Bound states of a network with five attractive vertices and three leads

The wires are AB, AC, BI, CD, DE, DF, EG, GH, GJ, HI, HK, JL of length 1. Half-infinite leads start at A, G and J. A continuous ψ has the energy ∫ψ′² + Σαψ(vertex)², with α = −1 at D and F; α = −1/2 at B, G and I; α = 0 at J, K and L; α = 1 at A; α = 2 at H; α = 3 at C and E. Count the levels λ = −κ² below the continuum, and bound them.

Bounds on λ and κ are rounded outwards (lower ones down, upper ones up), and for the supersolution κ coth κℓ is rounded down and κ/sinh κℓ up. Percentages and factors come from the printed bounds, and are rounded up.

For given vertex values, named after the vertices, the least energy is approached with ψ linear on the wires and nearly constant on the leads:

3A² + 3B²/2 + 5C² + 2D² + 5E² + 5G²/2 + 5H² + 3I²/2 + 2J² + K² + L² − 2AB − 2AC − 2BI − 2CD − 2DE − 2DF − 2EG − 2GH − 2GJ − 2HI − 2HK − 2JL
= (K − H)² + (L − J)² + (J − G)² + 3(A − B/3 − C/3)² + (7/6)(B − 2C/7 − 6I/7)² + (32/7)(C − 7D/32 − I/16)² + 5(E − D/5 − G/5)² + (13/10)(G − 2D/13 − 10H/13)² + (42/13)(H − D/21 − 13I/42)² + (53/168)(I − 37D/106)² + (319/212)(D − 212F/319)² − (212/319)F².

With one negative square, there is exactly one negative level.

Cutting every wire at its midpoint lowers all levels, and forcing ψ = 0 at a vertex's neighbours raises the lowest. Either way, each attractive vertex is left at the centre of a star, whose κ solves one equation.

vertex | cut star | pinned star
B, I | κ[2 tanh(κ/2)] = 1/2, κ ≤ 0.723 | unbound: Σ1/ℓ = 2 ≥ 1/2
D | κ[3 tanh(κ/2)] = 1, κ ≤ 0.84 | unbound: Σ1/ℓ = 3 ≥ 1
F | κ[tanh(κ/2)] = 1, κ ≤ 1.544 | unbound: Σ1/ℓ = 1 ≥ 1
G | κ[1 + 3 tanh(κ/2)] = 1/2, κ ≤ 0.335 | unbound: Σ1/ℓ = 3 ≥ 1/2

So λ₁ ≥ −2.39. No pinned star binds, though the network does.

For given vertex values, the least energy plus κ²∫ψ² is a quadratic form. Its matrix Q has the diagonal α + κ×(leads) + Σκ coth κℓ and the off-diagonals −κ/sinh κℓ. At κ = 0.97, (κ coth κℓ, κ/sinh κℓ) is (1.295, 0.859) for ℓ = 1. Rounded down and applied to (1, 1, 3, 17, 3, 50, 1, 1, 1, 1, 1, 1), Q gives

A: 4.560×1 − 0.859×(1 + 3) = 1.124
B: 2.090×1 − 0.859×(1 + 1) = 0.372
C: 5.590×3 − 0.859×(1 + 17) = 1.308
D: 2.885×17 − 0.859×(3 + 3 + 50) = 0.941
E: 5.590×3 − 0.859×(17 + 1) = 1.308
F: 0.295×50 − 0.859×17 = 0.147
G: 4.355×1 − 0.859×(3 + 1 + 1) = 0.06
H: 5.885×1 − 0.859×(1 + 1 + 1) = 3.308
I: 2.090×1 − 0.859×(1 + 1) = 0.372
J: 3.560×1 − 0.859×(1 + 1) = 1.842
K: 1.295×1 − 0.859×1 = 0.436
L: 1.295×1 − 0.859×1 = 0.436

Such a positive vector with no negative row (a supersolution) makes Q positive semidefinite, so λ₁ ≥ −0.9409. In general Q has one negative pivot for each level below −κ². Take the pivots from A to L.

At κ = 0.957 they are 4.53, 1.91, 5.40, 2.73, 5.30, 0.0015, 2.84, 5.60, 1.53, 3.26, 1.14, 1.06, and at 0.956 the negative one is J's −31, so −0.9159 ≤ λ₁ ≤ −0.9139.

Against that upper bound, κ² of the deepest cut star overstates the binding energy by at most a factor of 2.7, and the supersolution, with κ set just above the numerical ground state's, overstates it by at most 3.0%.

With R the inverse of the zero-energy form's matrix, changing one α by −1/Rᵥᵥ makes that form singular, and a level passes through zero.

vertex | α | Rᵥᵥ | the count becomes
A | 1 | 165/212 | 2 for α < −47/165 ≈ −0.285
B | −1/2 | 175/53 | 2 for α < −281/350 ≈ −0.803
C | 3 | 49/212 | 2 for α < −65/49 ≈ −1.33
D | −1 | 0 | 1 for every α
E | 3 | 13/53 | 2 for α < −14/13 ≈ −1.08
F | −1 | −319/212 | 0 for α ≥ −107/319 ≈ −0.335
G | −1/2 | 60/53 | 2 for α < −83/60 ≈ −1.38
H | 2 | 65/106 | 2 for α < 24/65 ≈ 0.369
I | −1/2 | 168/53 | 2 for α < −137/168 ≈ −0.815
J | 0 | 113/53 | 2 for α < −53/113 ≈ −0.469
K | 0 | 171/106 | 2 for α < −106/171 ≈ −0.620
L | 0 | 166/53 | 2 for α < −53/166 ≈ −0.319